Building the Kantorovich potential of three dipoles on 10 sites of a triangular lattice

A finite lattice model has three dipoles, at most one per site. Along two unit vectors at 60°, the sites are A (1,0), B (2,0), C (1,1), D (0,2), E (1,2), F (2,2), G (3,2), H (2,3), J (3,3), K (3,4):

  A B
   C
  D E F G
       H J
          K

The dipolar pair energy 216/r³ is rounded to w = 216, 42, 27, 12, 8, 5, 5, 3, 2, 1 at squared distances r² = 1, 3, 4, 7, 9, 12, 13, 19, 21, 28. The mean occupations are ρ = A 0.45, B 0.55, C 0.3, D 0.2, E 0.25, F 0.3, G 0.35, H 0.2, J 0.25, K 0.15. A plan is a mixture of configurations (lists of occupied sites) with these means, and V is the least mean repulsion of any plan. No quantum state with these occupations has less.

The pair energies are
    B   C   D   E   F   G   H   J   K
A 216 216  42  27  12   5   5   3   1
B     216  27  42  27  12   8   5   2
C         216 216  42  12  12   5   3
D             216  27   8  12   5   3
E                 216  27  42  12   5
F                     216 216  42  12
G                         216 216  27
H                             216  42
J                                 216

Given any potential u on the sites, call a configuration's repulsion minus its sum of u its net energy. If c is the lowest of the 120 net energies, averaging gives V ≥ c + Σ u_i ρ_i. Start from the Hartree potential Σ_{j≠i} w_ij ρ_j, rounded: u = A 206, B 193, C 334, D 168, E 230, F 223, G 187, H 224, J 173, K 80. The lowest is CFJ, with c = 89 − 334 − 223 − 173 = −641, so V ≥ −641 + 622.55 = −18.45.

If every lowest configuration has at most k dipoles in a set S, but ρ(S) > k, raising u on S by δ gains δ(ρ(S) − k), until a fuller configuration ties. Each step scans many sets for an S with a large gain. It lists the configurations that are lowest, then one that ties with them soonest and its present net energy.
1. S = ABDK has ρ = 1.35 but gets none from CFJ. ADH has 2 there, at 59 − 206 − 168 − 224 = −539, so δ = 102/2 = 51. Now u = (257, 244, 334, 219, 230, 223, 187, 224, 173, 131), c = −641, V ≥ 50.4.
2. S = ABC has ρ = 1.3 but gets 1 from ADH, CFJ. ACH has 2 there, at 233 − 257 − 334 − 224 = −582, so δ = 59. Now u = (316, 303, 393, 219, 230, 223, 187, 224, 173, 131), c = −700, V ≥ 68.1.
3. S = ABGJK has ρ = 1.75 but gets 1 from ACH, ADH, CFJ. AEJ has 2 there, at 42 − 316 − 230 − 173 = −677, so δ = 23. Now u = (339, 326, 393, 219, 230, 223, 210, 224, 196, 154), c = −723, V ≥ 85.35.
4. S = ABF has ρ = 1.3 but gets 1 from ACH, ADH, AEJ, CFJ. AFJ has 2 there, at 57 − 339 − 223 − 196 = −701, so δ = 22. Now u = (361, 348, 393, 219, 230, 245, 210, 224, 196, 154), c = −745, V ≥ 91.95.
5. S = BGJK has ρ = 1.3 but gets at most 1 from ACH, ADH, AEJ, AFJ, CFJ. BDG has 2 there, at 47 − 348 − 219 − 210 = −730, so δ = 15. Now u = (361, 363, 393, 219, 230, 245, 225, 224, 211, 169), c = −760, V ≥ 96.45.
6. S = ABCK has ρ = 1.45 but gets 1 from AEJ, AFJ, BDG, CFJ. AFK has 2 there, at 25 − 361 − 245 − 169 = −750, so δ = 10. Now u = (371, 373, 403, 219, 230, 245, 225, 224, 211, 179), c = −770, V ≥ 100.95.
7. S = BEF has ρ = 1.1 but gets 1 from AEJ, AFJ, AFK, BDG, CFJ, CFK. BDF has 2 there, at 81 − 373 − 219 − 245 = −756, so δ = 14. Now u = (371, 387, 403, 219, 244, 259, 225, 224, 211, 179), c = −784, V ≥ 102.35.
8. S = ABC has ρ = 1.3 but gets 1 from AEJ, AFJ, AFK, BDF, BDG, BFK, CFJ, CFK. BCH has 2 there, at 236 − 387 − 403 − 224 = −778, so δ = 6. Now u = (377, 393, 409, 219, 244, 259, 225, 224, 211, 179), c = −790, V ≥ 104.15.
9. S = ABCEFG has ρ = 2.2 but gets 2 from AEJ, AFJ, AFK, BCH, BDF, BDG, BFK, CFJ, CFK. AEG has 3 there, at 59 − 377 − 244 − 225 = −787, so δ = 3. Now u = (380, 396, 412, 219, 247, 262, 228, 224, 211, 179), c = −796, V ≥ 104.75.

The lowest configurations can now be mixed into ρ, and such a plan attains the bound:
probability | configuration | repulsion | sum of u
0.2 | BCH | 216 + 8 + 12 = 236 | 1032
0.15 | AEJ | 27 + 3 + 12 = 42 | 838
0.15 | BDG | 27 + 12 + 8 = 47 | 843
0.1 | AEG | 27 + 5 + 27 = 59 | 855
0.1 | AFJ | 12 + 3 + 42 = 57 | 853
0.1 | AFK | 12 + 1 + 12 = 25 | 821
0.1 | BCG | 216 + 12 + 12 = 240 | 1036
0.05 | BDF | 27 + 27 + 27 = 81 | 877
0.05 | BFK | 27 + 2 + 12 = 41 | 837
Hence V = 0.2·236 + 0.15·42 + 0.15·47 + 0.1·59 + 0.1·57 + 0.1·25 + 0.1·240 + 0.05·81 + 0.05·41 = 104.75, which is 206.59 below the mean field, Σ_{i<j} w_ij ρ_i ρ_j = 311.34. Relative to that 206.59, the gap was 60% initially, 18% after step 2, 4.0% after step 5, 1.2% after step 7 and 0.29% after step 8.